Weighted cluster bounds for the Hubbard model on a chain with four-rings and five sites per cell at n = 1

Spin-½ electrons move on an infinite one-dimensional lattice with sites A, B, C, D and E in each cell. Each cell's bonds, with the far end's cell offset in brackets, are of four types:
  α: A–B, B–C(1)
  β: A–C
  γ: A–E, C–D
  δ: B–B(1)
Coordination numbers are 3 for A and C, 4 for B, and 1 for D and E.

  H = −Σ_bonds t T_ij + Σ_sites (U/2) q_i²,

with T_ij = Σ_σ (c†_iσ c_jσ + h.c.) and q_i = n_i − 1. Here t = 1 and U = 12. There is n = 1 electron per site, and e is the ground-state energy per site. How well do clusters of 2 to 7 sites, and stars, bound e from below?

Bounds are rounded outwards (lower ones down, upper ones up), and levels are rounded down unless marked “about”. Unless stated otherwise, gaps and percentages come from the printed numbers.

Single bonds. Sharing each site's terms equally among its bonds writes H as a sum of two-site operators h.
  α, 2 per cell (1 = A, 2 = B): h = −T_12 + 2 q_1² + 1.5 q_2². With N = 0 to 4 electrons the lowest levels are 3.5, 1.75 − 0.25√17 ≥ 0.7192, 1.75 − 0.25√113 ≥ −0.9076, 1.75 − 0.25√17 ≥ 0.7192 and 3.5.
  β, 1 per cell (1 = A, 2 = C): h = −T_12 + 2(q_1² + q_2²). The levels are 4, 1, 2 − 2√2 ≥ −0.8285, 1 and 4.
  γ, 2 per cell (1 = A, 2 = E): h = −T_12 + 2 q_1² + 6 q_2². The levels are 8, 4 − √5 ≥ 1.7639, 4 − 2√5 ≥ −0.4722, 4 − √5 ≥ 1.7639 and 8.
  δ, 1 per cell (1 = B, 2 = B): h = −T_12 + 1.5(q_1² + q_2²). The levels are 3, 0.5, −1, 0.5 and 3.
The minima add, so e ≥ [2 × (−0.9076) − 0.8285 + 2 × (−0.4722) − 1]/5 ≥ −0.9177.

Stars. Give each site its own terms and half of each of its bonds. Its neighbours then enter through a single orbital 2, with hopping ½√(Σt²).
  A and C: Σt² = 3 × 1², so h = −√0.75 T_12 + 6 q_1², with lowest levels 6, 3 − 0.5√39 ≥ −0.1225, 3 − 2√3 ≥ −0.4642, 3 − 0.5√39 ≥ −0.1225 and 6 for N = 0 to 4.
  B: Σt² = 4 × 1², so h = −T_12 + 6 q_1², with lowest levels 6, 3 − √10 ≥ −0.1623, 3 − √13 ≥ −0.6056, 3 − √10 ≥ −0.1623 and 6 for N = 0 to 4.
  D and E: Σt² = 1², so h = −0.5 T_12 + 6 q_1², with lowest levels 6, 3 − 0.5√37 ≥ −0.0414, 3 − √10 ≥ −0.1623, 3 − 0.5√37 ≥ −0.0414 and 6 for N = 0 to 4.
So e ≥ [2 × (−0.4642) − 0.6056 + 2 × (−0.1623)]/5 ≥ −0.3718.

Upper bounds come from trial states. Uncorrelated sites, filled at random so as to minimize just the on-site terms, have energy 0. A Hartree–Fock state in a doubled cell (local spins up to 0.49, hardly any net spin) gives e ≤ −0.1963. Matrix-product states of bond dimension 16, 40 and 100 give e ≤ −0.2418, −0.2467 and −0.2473. A gap is the distance from a lower bound to −0.2473, relative to the energy 0.2473 gained over the uncorrelated sites.

Anderson's clusters. Averaging a ground state over the lattice's symmetries keeps its energy and gives equivalent terms equal means. The equivalent sites are A ~ C and D ~ E. So if a cluster operator h has the same total coefficient, for each type of term, as one cell of H, then 5e = ⟨h⟩, which is at least the lowest level λ of h over all sectors of particle number and Sᶻ. Particle–hole symmetry makes a chemical potential unnecessary. A cluster's means refer to the lowest state of h, or to a mixture if there are several. Several clusters (I, II, …) may share h, and then their λ add. In equal sharing, each of them counts once for every symmetric copy that it has per cell. The table gives the lower bound on e when each total is shared equally, and when the shares are optimized. Sites are named by position, so B1 is site B of cell 1.
row | sites | shape | bonds | largest sector | equal weights | optimized | gap | seconds
(a) | A0 B0 E0; A0 C0 D0; B0 A1 B1 | path; path; path | 1α 1γ; 1β 1γ; 1α 1δ | 9 | −0.5581 | −0.4865 | 97% | 0.1
(b) | A0 C0 D0; B0 A1 B1 | path; path | 1β 1γ; 1α 1δ | 9 | −0.6219 | −0.5078 | 105% | <0.1
(c) | B0 A1 B1 C1; A0 C0 D0 E0 | 4-ring; path | 2α 1β 1δ; 1β 2γ | 36 | −0.4642 | −0.4596 | 86% | <0.1
(d) | A0 B0 C0 E0; B0 A1 B1 E1 | star; path | 1α 1β 1γ; 1α 1γ 1δ | 36 | −0.4829 | −0.3824 | 55% | 0.2
(e) | B0 A1 B1 C1 D1 | 4-ring, one dangling site | 2α 1β 1γ 1δ | 100 | −0.3733 | −0.3375 | 36% | <0.1
(f) | B0 A1 B1 C1 D1 E1 | 4-ring, two dangling sites | 2α 1β 2γ 1δ | 400 | −0.3347 | −0.3347 | 35% | <0.1
(g) | A0 B0 A1 B1 C1 D1 E1 | 4-ring, three dangling sites | 3α 1β 2γ 1δ | 1225 | −0.3563 | −0.3198 | 29% | 1
With equal weights (g) loses to some smaller cluster.

Number the sites as listed, from 1. Row (a) has bonds α 12, γ 13 in I, β 12, γ 23 in II and α 23, δ 13 in III. Its optimized weights round to
  h on I = −0.58 T_12 − 0.73 T_13 + 3.51 q_1² − 0.12 q_2² + 4.35 q_3².
  h on II = −T_12 − 1.27 T_23 − 0.21 q_1² + 6.07 q_2² + 7.65 q_3².
  h on III = −1.42 T_23 − T_13 + 2.63 q_2² − 0.11 q_1² + 6.23 q_3².
With 0, 1, 2, … electrons the lowest levels are about 7.74, 2.95, −0.474, −0.476, −0.474, 2.95, 7.74 on I; 13.51, 5.13, −0.822, −0.821, −0.822, 5.13, 13.51 on II; 8.75, 1.90, −1.136, −1.136, −1.136, 1.90, 8.75 on III. The proved minima give e ≥ [−0.4758 − 0.8217 − 1.1363]/5 ≥ −0.4868. A separate certificate, not shown, has less rounded coefficients, and its own minima over all particle numbers give −0.4865.

Row (d) has bonds α 12, β 13, γ 14 in I and α 23, γ 24, δ 13 in II. Its optimized weights round to
  h on I = −1.1 T_12 − T_13 − 1.89 T_14 + 9.92 q_1² + 0.58 q_3² − 0.12 q_2² + 11.74 q_4².
  h on II = −0.9 T_23 − 0.11 T_24 − T_13 + 1.5 q_2² + 0.29 q_1² + 5.83 q_3² + 0.26 q_4².
The levels are about 22.12, 9.14, −0.41, −1.073, −1.070, −1.073, −0.41, 9.14, 22.12 on I; 7.88, 1.71, −0.13, −0.57, −0.842, −0.57, −0.13, 1.71, 7.88 on II. The proved minima give e ≥ [−1.0734 − 0.8418]/5 ≥ −0.3831. A separate certificate with less rounded coefficients gives −0.3824.

Row (e) has bonds α 14 23, β 24, γ 45, δ 13. Its optimized weights round to
  h = −1.65 T_14 − 0.35 T_23 − T_24 − 2 T_45 − T_13 − 0.05 q_2² + 12.05 q_4² + 3.61 q_1² + 2.39 q_3² + 12 q_5².
The levels are about 30.00, 15.80, 4.89, 0.71, −1.689, −1.687, −1.689, 0.71, 4.89, 15.80, 30.00. The proved minimum gives e ≥ −1.6892/5 ≥ −0.3379. A separate certificate with less rounded coefficients gives −0.3375.

Row (g) has bonds α 12 25 34, β 35, γ 37 56, δ 24. In its certificate, h is the sum over rows of the coefficient times the average of the operators.
operators | equal share | mean at equal shares (uncertified) | optimized coefficient, rounded
T_ij on α bonds, total −2:
  T_12 | 1/3 | 0.33 | −0.36
  T_25 | 1/3 | 0.25 | −0.96
  T_34 | 1/3 | 0.26 | −0.68
T_ij on γ bonds, total −2:
  T_37 | 1/2 | 0.66 | −0.88
  T_56 | 1/2 | 0.67 | −1.12
q_i² on A and C, total 12:
  q_1² | 1/3 | 0.02 | −0.01
  q_3² | 1/3 | 0.07 | 5.47
  q_5² | 1/3 | 0.07 | 6.54
q_i² on B, total 6:
  q_2² | 1/2 | 0.10 | 4.42
  q_4² | 1/2 | 0.09 | 1.58
q_i² on D and E, total 12:
  q_6² | 1/2 | 0.03 | 6.87
  q_7² | 1/2 | 0.03 | 5.13
The terms that leave no choice add −T_35 − T_24.
The levels are about 30.00, 21.81, 14.98, 9.19, 4.39, 0.20, −1.603, −1.599, −1.603, 0.20, 4.39, 9.19, 14.98, 21.81, 30.00. The proved minimum gives e ≥ −1.6030/5 = −0.3206. A separate certificate with less rounded coefficients gives −0.3198. Equal weights let ⟨T_12⟩ exceed ⟨T_25⟩ by 0.08, and the optimum brings both to about 0.28.

Reweighting (g) gains 0.0365, or 33% of its gap at equal weights. By the unrounded bounds of separate runs, reweighting only q_i² gives 67% of that gain and only T_ij gives 2%.

The gap 0.0725 of (g) splits among the terms of H by the difference of their uncertified means:
term | coefficient per site | mean in the bound | in the best trial state | part of the gap
T_ij on α bonds | −0.4 | 0.2750 | 0.3194 | −0.0178
T_ij on β bonds | −0.2 | 0.2889 | 0.3056 | −0.0033
T_ij on γ bonds | −0.4 | 0.5822 | 0.5431 | 0.0156
T_ij on δ bonds | −0.2 | 1.0321 | 0.3669 | 0.1330
q_i² on A and C | 2.4 | 0.0464 | 0.0467 | 0.0007
q_i² on B | 1.2 | 0.0977 | 0.0549 | −0.0514
q_i² on D and E | 2.4 | 0.0244 | 0.0226 | −0.0043

Result: −0.3198 ≤ e ≤ −0.2473, a gap of 29%. The lower bound comes from the separate certificate for row (g). The best mean-field energy found, −0.1963, is too high by 0.0510 to 0.1235.